Testing a local energy with a kink for a quadratic-plus-sextic potential on the line

(a) A particle on the line has H = −d²/dx² + V with V = 4x⁶ − x²/2 (ħ²/2m = 1). E₀ is its lowest energy. It is claimed that ξ = exp(|x|/4 − 3x²/4 − 2|x|³/9) has Hξ/ξ ≥ C = 131/96 for x ≠ 0, and hence that E₀ ≥ C. Check the argument and its conclusion.
(b) As in (a), with ξ = exp(|x| − 17x²/12 − |x|³/18) and C = 11/6.
(c) As in (a), with ξ = exp(2|x| − 17x²/6 + 7|x|³/9) and C = 4427/2916.

Bounds are rounded outwards (lower ones down, upper ones up). Gaps and percentages come from the rounded numbers as printed.

(a) The ground state has no node, so work among even states. By symmetry all formulas are written for x > 0.

With W = −ξ′/ξ = 2x²/3 + 3x/2 − 1/4 and U = V + W′ − W²,
  W′ = 4x/3 + 3/2 and W² = 4x⁴/9 + 2x³ + 23x²/12 − 3x/4 + 1/16
  U = 4x⁶ − 4x⁴/9 − 2x³ − 29x²/12 + 25x/12 + 23/16
  U − 131/96 = (x − 3/4)²(4x⁴ + 6x³ + 227x²/36 + 49x/12 + 5/48) + (11/192)(x − 1/2)² ≥ 0
so the premise is right. But W jumps from 1/4 to −1/4 at the origin, which adds −(1/2)δ(x) to U. The argument proves only H + (1/2)δ(x) ≥ 131/96.

For real W(x), integrating ‖ψ′ + Wψ‖² by parts gives H = A†A + U, with A = d/dx + W and U = V + W′ − W² (W(0) = 0 leaves no boundary term). As A†A ≥ 0, E₀ ≥ inf U, and a number lies under U if the difference can be written with no negative term. With W = bx³ + ax, U = (4 − b²)x⁶ − 2abx⁴ + (−a² + 3b − 1/2)x² + a, and inf U is largest near a = 1.41 and b = 1.21. For W = 6x³/5 + 7x/5,
  W′ = 18x²/5 + 7/5 and W² = 36x⁶/25 + 84x⁴/25 + 49x²/25
  U = 64x⁶/25 − 84x⁴/25 + 57x²/50 + 7/5
  U − 7/5 = 64x⁶/25 − 84x⁴/25 + 57x²/50 = (64/25)x²(x² − 21/32)² + 3x²/80 ≥ 0
so E₀ ≥ 7/5 = 1.4. That exceeds C, so the conclusion happens to be true.

Upper bound. The mean energy of any trial state is at least E₀. The state ψ = e^(−ax²/2) has ⟨xⁿ⁺²⟩/⟨xⁿ⟩ = (n + 1)/(2a), and kinetic energy a/2. So ⟨H⟩ = a/2 + 15/(2a³) − 1/(4a), which has a minimum near a = 2.54, and a = 5/2 gives E₀ ≤ 5/4 + 12/25 − 1/10 = 163/100 = 1.63.

A more flexible state does better. Take ψ = (1 + 4x²/3)φ with φ = e^(−2x²), so that ψ′/φ = −16x³/3 − 4x/3. Averaging over the normalized φ², ⟨xⁿ⁺²⟩/⟨xⁿ⟩ = (n + 1)/8, so ⟨x²⟩ = 1/8, ⟨x⁴⟩ = 3/64, ⟨x⁶⟩ = 15/512, ⟨x⁸⟩ = 105/4096 and ⟨x¹⁰⟩ = 945/32768. Then
  norm = ⟨16x⁴/9 + 8x²/3 + 1⟩ = 1/12 + 1/3 + 1 = 17/12
  kinetic = ⟨256x⁶/9 + 128x⁴/9 + 16x²/9⟩ = 5/6 + 2/3 + 2/9 = 31/18
  potential = ⟨64x¹⁰/9 + 32x⁸/3 + 28x⁶/9 − 4x⁴/3 − x²/2⟩ = 105/512 + 35/128 + 35/384 − 1/16 − 1/16 = 683/1536
and E₀ ≤ (31/18 + 683/1536)/(17/12) = 9985/6528 < 1.530.

So 1.400 ≤ E₀ ≤ 1.530, a gap of 8.2% of the zero-point energy (1.58). Numerically (uncertified) E₀ ≈ 1.5085. On the same scale the lower bound misses it by 6.9%, and the upper bounds 1.630 and 1.530 by 7.7% and 1.4%. C ≈ 1.3646 lies below the numerical E₀ by 9.1% of that scale.

(b) With W = −ξ′/ξ = x²/6 + 17x/6 − 1 and U = V + W′ − W²,
  W′ = x/3 + 17/6 and W² = x⁴/36 + 17x³/18 + 277x²/36 − 17x/3 + 1
  U = 4x⁶ − x⁴/36 − 17x³/18 − 295x²/36 + 6x + 11/6
  U − 11/6 = 4x⁶ − x⁴/36 − 17x³/18 − 295x²/36 + 6x = x(x − 5/6)²(4x³ + 20x²/3 + 299x/36 + 1759/216) + (1/8)x(x − 505/324)² + 34523x/839808 ≥ 0
so the premise is right. But W jumps from 1 to −1 at the origin, which adds −2δ(x) to U. The argument proves only H + 2δ(x) ≥ 11/6.

The state ψ = e^(−ax²/2) has ⟨xⁿ⁺²⟩/⟨xⁿ⟩ = (n + 1)/(2a), and kinetic energy a/2. So ⟨H⟩ = a/2 + 15/(2a³) − 1/(4a), which has a minimum near a = 2.54, and a = 3 gives E₀ ≤ 3/2 + 5/18 − 1/12 = 61/36 < 1.695. That is less than C, so the conclusion is false.

A valid lower bound. With W = kx³ + bx² + ax, U = (4 − k²)x⁶ − 2bkx⁵ − (2ak + b²)x⁴ − 2abx³ + (−a² + 3k − 1/2)x² + 2bx + a, and inf U is largest near a = 1.58, b = −0.501 and k = 1.67. For W = 5x³/3 − x²/2 + 19x/12,
  W′ = 5x² − x + 19/12 and W² = 25x⁶/9 − 5x⁵/3 + 199x⁴/36 − 19x³/12 + 361x²/144
  U = 11x⁶/9 + 5x⁵/3 − 199x⁴/36 + 19x³/12 + 287x²/144 − x + 19/12
  U − 29/20 = (x − 1/4)²[(x − 7/8)²(11x²/9 + 53x/12 + 85/64) + (x − 355/384)² + 131/147456] + (1/256)(x − 11/6)² + 293/92160 ≥ 0
so E₀ ≥ 29/20 = 1.45.

So 1.450 ≤ E₀ ≤ 1.695, a gap of 16% of the zero-point energy (1.58). Numerically (uncertified) E₀ ≈ 1.5085. On the same scale the lower bound misses it by 3.7%, and the upper by 12%. C ≈ 1.8333 lies above the numerical E₀ by 21% of that scale.

(c) With W = −ξ′/ξ = −7x²/3 + 17x/3 − 2 and U = V + W′ − W²,
  W′ = 17/3 − 14x/3 and W² = 49x⁴/9 − 238x³/9 + 373x²/9 − 68x/3 + 4
  U = 4x⁶ − 49x⁴/9 + 238x³/9 − 755x²/18 + 18x + 5/3
  U − 4427/2916 = (x − 5/6)²(4x⁴ + 20x³/3 + 26x²/9 + 719x/27 + 59/648) + (221/648)(x − 1/2)² ≥ 0
so the premise is right. But W jumps from 2 to −2 at the origin, which adds −4δ(x) to U. The argument proves only H + 4δ(x) ≥ 4427/2916.

Take ψ = (1 + 5x²/6 − x⁴/3)φ with φ = e^(−3x²/2), so that ψ′/φ = x⁵ − 23x³/6 − 4x/3. Averaging over the normalized φ², ⟨xⁿ⁺²⟩/⟨xⁿ⟩ = (n + 1)/6, so ⟨x²⟩ = 1/6, ⟨x⁴⟩ = 1/12, ⟨x⁶⟩ = 5/72, ⟨x⁸⟩ = 35/432, ⟨x¹⁰⟩ = 35/288, ⟨x¹²⟩ = 385/1728 and ⟨x¹⁴⟩ = 5005/10368. Then
  norm = ⟨x⁸/9 − 5x⁶/9 + x⁴/36 + 5x²/3 + 1⟩ = 35/3888 − 25/648 + 1/432 + 5/18 + 1 = 2431/1944
  kinetic = ⟨x¹⁰ − 23x⁸/3 + 433x⁶/36 + 92x⁴/9 + 16x²/9⟩ = 35/288 − 805/1296 + 2165/2592 + 23/27 + 8/27 = 641/432
  potential = ⟨4x¹⁴/9 − 20x¹²/9 + x¹⁰/18 + 125x⁸/18 + 287x⁶/72 − 5x⁴/6 − x²/2⟩ = 5005/23328 − 1925/3888 + 35/5184 + 4375/7776 + 1435/5184 − 5/72 − 1/12 = 9631/23328
and E₀ ≤ (641/432 + 9631/23328)/(2431/1944) = 44245/29172 < 1.5167. That is less than C, so the conclusion is false.

A valid lower bound. With W = kx³ + bx² + ax, U = (4 − k²)x⁶ − 2bkx⁵ − (2ak + b²)x⁴ − 2abx³ + (−a² + 3k − 1/2)x² + 2bx + a, and inf U is largest near a = 1.58, b = −0.501 and k = 1.67. For W = 5x³/3 − x²/2 + 19x/12,
  W′ = 5x² − x + 19/12 and W² = 25x⁶/9 − 5x⁵/3 + 199x⁴/36 − 19x³/12 + 361x²/144
  U = 11x⁶/9 + 5x⁵/3 − 199x⁴/36 + 19x³/12 + 287x²/144 − x + 19/12
  U − 29/20 = (x − 1/4)²[(x − 7/8)²(11x²/9 + 53x/12 + 85/64) + (x − 355/384)² + 131/147456] + (1/256)(x − 11/6)² + 293/92160 ≥ 0
so E₀ ≥ 29/20 = 1.45.

So 1.4500 ≤ E₀ ≤ 1.5167, a gap of 4.2% of the zero-point energy (1.58). Numerically (uncertified) E₀ ≈ 1.50845. On the same scale the lower bound misses it by 3.7%, and the upper by 0.52%. C ≈ 1.51818 lies above the numerical E₀ by 0.62% of that scale.